Ground-state bootstrap of a double well coupled to a harmonic mode

On the whole of ℝ², with ħ = 1, H = ½(p_x² + p_y²) + V and
  V = 0.5(x² − 2)² + 0.25(y − x)².
Bound the ground energy E₀ on both sides.

Bounds, including derived ones, are rounded outwards (lower ones down, upper ones up). Widths and growth factors come from the printed numbers, and keep two significant digits.

Expanded, V = 0.5x⁴ − 1.75x² − 0.5xy + 0.25y² + 2. The ground state is invariant under (x, y) → (−x, −y). The partial derivatives of V are
  V_x = 2x³ − 3.5x − 0.5y
  V_y = −0.5x + 0.5y
Stationarity, ⟨[H, O]⟩ = 0, gives
  O = xp_x: ⟨p_x²⟩ = 2⟨x⁴⟩ − 3.5⟨x²⟩ − 0.5⟨xy⟩
  O = yp_y: ⟨p_y²⟩ = −0.5⟨xy⟩ + 0.5⟨y²⟩
  O = xp_y − yp_x: −2⟨x³y⟩ − 0.5⟨x²⟩ + 4⟨xy⟩ + 0.5⟨y²⟩ = 0
So E₀ = ⟨ε⟩, with ε = 1.5x⁴ − 3.5x² − xy + 0.5y² + 2.

Every state has ⟨O†O⟩ ≥ 0, and the ground state also has ⟨O†[H, O]⟩ ≥ 0, as O cannot lower its energy. For O = ∂_x + W, with a polynomial W, these are ⟨P⟩ ≥ 0 and ⟨N⟩ ≥ 0, where
  P = xV_x + W² − W_x, N = ½V_xx − 2WV_x + 0.5|∇W|², and likewise in the other variables.

From below:
  O = ∂_x + 0.6x − 0.4y: P₁ = 2x⁴ − 3.14x² − 0.98xy + 0.16y² − 0.6
  O = ∂_y − 0.4x + 0.5y: P₂ = 0.16x² − 0.9xy + 0.75y² − 0.5
  ε − 0.5P₁ − 0.5P₂ = 0.5x⁴ − 2.01x² − 0.06xy + 0.045y² + 2.55
This equals 0.45 + Σ vᵀGv, where the positive pivots of G's Gaussian elimination show that it is a sum of squares:
  v = (x², 1), G = [0.5, −1.016; −1.016, 2.1], pivots ≈ 0.50, 0.035
  v = (y, x), G = [0.045, −0.03; −0.03, 0.022], pivots ≈ 0.045, 0.0020
Hence E₀ ≥ 0.45.

Give weight 1 to x and weight 2 to y and each momentum. Both conditions, for all O up to a total weight, and stationarity, for products of two such O, form a semidefinite program in the moments. Its least and greatest ⟨H⟩ bound E₀, and its duals are checked exactly. The width between the bounds is relative to the zero-point energy, E₀ − min V ≈ 1.58.

constraints | free moments | lower | upper | width | seconds
⟨V⟩ with position moments only | 4 | 0 | none | — | 0.008
weight 2, without ⟨O†[H, O]⟩ ≥ 0 | 4 | 0.53 | none | — | 0.01
weight 2 (6 operators) | 4 | 0.53 | 1.98 | 0.92 | 0.02
weight 3 (10 operators) | 8 | 1.44 | 1.98 | 0.34 | 0.03
weight 4 (20 operators) | 13 | 1.5773 | 1.666 | 0.056 | 0.05
weight 5 (30 operators) | 22 | 1.58299 | 1.596 | 0.0082 | 0.1
weight 6 (50 operators) | 29 | 1.58339159 | 1.5833955 | 2.5×10⁻⁶ | 0.6
weight 7 (70 operators) | 45 | 1.58339177 | 1.58339182 | 3.2×10⁻⁸ | 1

Trial states give E₀ ≤ 1.659 (Hartree product) and E₀ ≤ 1.58339179 (44 oscillator states a variable). The bootstrap's upper bound passes the first at weight 5.

With constraints left out at weight 6, each bound's distance from the opposite end of the best interval, [1.58339177, 1.58339179], grows by the factor in brackets:

restriction | lower | upper
momenta appear in no product | 1.48 (×5.2×10⁵) | 1.94 (×96000)
no O above weight 2 mixes variables | 1.5817 (×8500) | 1.627 (×12000)
⟨O†O⟩ only to weight 5 | 1.5833885 (×16) | 1.583420 (×7.6)
no O of weight 6 acts on x | 1.583324 (×340) | 1.5864 (×810)
no O of weight 6 acts on y | 1.583345 (×230) | 1.5864 (×810)

The same constraints bound other means. The further columns are uncertified.

mean of | certified at weight 6 | a loose optimum at weight 2, without ⟨O†[H, O]⟩ ≥ 0 | Hartree product state
x² | [1.41499, 1.41501] | 2.019 | 1.54
y² | [1.71928, 1.71931] | 2.14 | 1.96
xy | [1.10786, 1.10789] | 1.58 | 1.26
x⁴ | [3.18941, 3.18944] | 4.076 | 3.55
p_x² | [0.87238, 0.87241] | 0.29 | 1.08

The loose optimum has ⟨x⁴⟩/⟨x²⟩² = 1.00, as if |x| took a single value, while the true ratio is in [1.592, 1.593]. O = x + 0.58y − 0.11x³ has zero mean, ⟨O[H, O]⟩ ≤ 0.375 and ⟨O²⟩ ≥ 2.3935, so E₁ − E₀ ≤ 0.157 (diagonalization gives 0.122). The harmonic approximation min V + ½Σω, with min V ≈ 0 and ω ≈ 0.68, 2.92, gives 1.8, which is provably too high.